Quantum Max Cut on a graph with 8 vertices and 16 edges, with weights

On 8 qubits, hᵢⱼ = (1 − SWAPᵢⱼ)/2 projects on a singlet. Bound the top eigenvalue λ of Σ w hᵢⱼ over the 16 edges:
w = 3 on 1–2, 2–3, 2–4, 2–5, 2–7, 2–8, 3–6, 4–6, 5–6, 6–7, 6–8
w = 1 on 3–4, 3–8, 4–5, 5–7, 7–8

Bounds are rounded outwards (lower ones down, upper ones up). Percentages come from the printed bounds, and the share of λ that the cut achieves is rounded down.

Any state's score bounds λ from below. A maximum cut, {1,3,4,5,7,8} | {2,6}, misses 3–4, 3–8, 4–5, 5–7, 7–8, and scores 33/2 as a product state. Singlets on the matching 1–2, 3–4, 5–7, 6–8 leave 1/4 on the other edges, and score 8 + 30/4 = 15.5.

From above, a star of d edges has Σh ≤ (d+1)/2, so the positive parts of 2⟨h⟩ − 1 form a fractional matching. Its dual, yᵢ + yⱼ ≥ w with y = 3 on {2}, 5/2 on {6} and 1/2 on {3,4,5,7,8} (0 elsewhere), gives λ ≤ (38 + 8)/2 = 23.

Squares of Hermitian operators are nonnegative, and expand by h² = h and {hᵢⱼ, hᵢₖ} = (hᵢⱼ + hᵢₖ − hⱼₖ)/2.
  (10 − 3(h₁₂ + h₂₃ + h₂₄ + h₂₅ + h₂₇ + h₂₈))² ≤ 100 − 28.5(h₁₂ + h₂₃ + h₂₄ + h₂₅ + h₂₇ + h₂₈) − 4.5(h₃₄ + h₃₈ + h₄₅ + h₅₇ + h₇₈) (non-edges dropped), weight 4
  (3 − (h₃₆ + h₄₆ + h₅₆ + h₆₇ + h₆₈))² = 9 − 3(h₃₆ + h₄₆ + h₅₆ + h₆₇ + h₆₈) − 0.5(h₃₄ + h₃₅ + h₃₇ + h₃₈ + h₄₅ + h₄₇ + h₄₈ + h₅₇ + h₅₈ + h₇₈), weight 31
  (8 − 3(h₃₆ + h₄₆ + h₅₆ + h₆₇ + h₆₈))² = 64 − 21(h₃₆ + h₄₆ + h₅₆ + h₆₇ + h₆₈) − 4.5(h₃₄ + h₃₅ + h₃₇ + h₃₈ + h₄₅ + h₄₇ + h₄₈ + h₅₇ + h₅₈ + h₇₈), weight 1
The weighted sum is ≥ 0, with constant 4×100 + 31×9 + 64 = 743. Dropping non-edges, each coefficient of −h should reach 38w:
  1–2: 4×28.5 = 114
  2–3, 2–4, 2–5, 2–7, 2–8: 4×28.5 = 114
  3–4, 3–8, 4–5, 5–7, 7–8: 4×4.5 + 31×0.5 + 4.5 = 38
  3–6, 4–6, 5–6, 6–7, 6–8: 31×3 + 21 = 114
So λ ≤ 743/38 < 19.5527.

Diagonalization certifies 19.46312 ≤ λ ≤ 19.46313. Measured from the lower end, the stars are 18% off and these squares 0.46%. At level k of a hierarchy, a semidefinite program finds the best sum of squares of degree-k polynomials in Paulis or swaps:
  Pauli level 1 (8 moments): λ ≤ 30.5001, 57% off
  swap level 1 (38 moments): λ ≤ 19.46313, <0.001% off
  Pauli level 2 (38 moments): λ ≤ 19.46313, <0.001% off
  swap level 1 plus products of two edges (85 moments, 0.1 s): λ ≤ 19.46313, <0.001% off

Total spin 4 scores 0. For each lower total spin S, the top eigenvalue, and its bound from swap level 1 with ⟨hS²⟩ = S(S+1)⟨h⟩ imposed:
  S = 3, irrep [7,1], dimension 8 − 1 = 7: x/2 ≈ 11.321, where x³ − 42x² + 486x − 1080 = 0; bound 11.322
  S = 2, irrep [6,2], dimension 28 − 8 = 20: x/2 ≈ 19.463, where x³ − 78x² + 1890x − 14364 = 0; bound 19.464
  S = 1, irrep [5,3], dimension 56 − 28 = 28: 18.228; bound 18.229
  S = 0, irrep [4,4], dimension 70 − 56 = 14: x/2 ≈ 16.809, where x² − 65x + 1055 = 0; bound 16.810
Only S = 2 has a bound reaching λ.

By the printed squares alone, the cut achieves 16.5/19.5527 ≥ 84.3% of λ.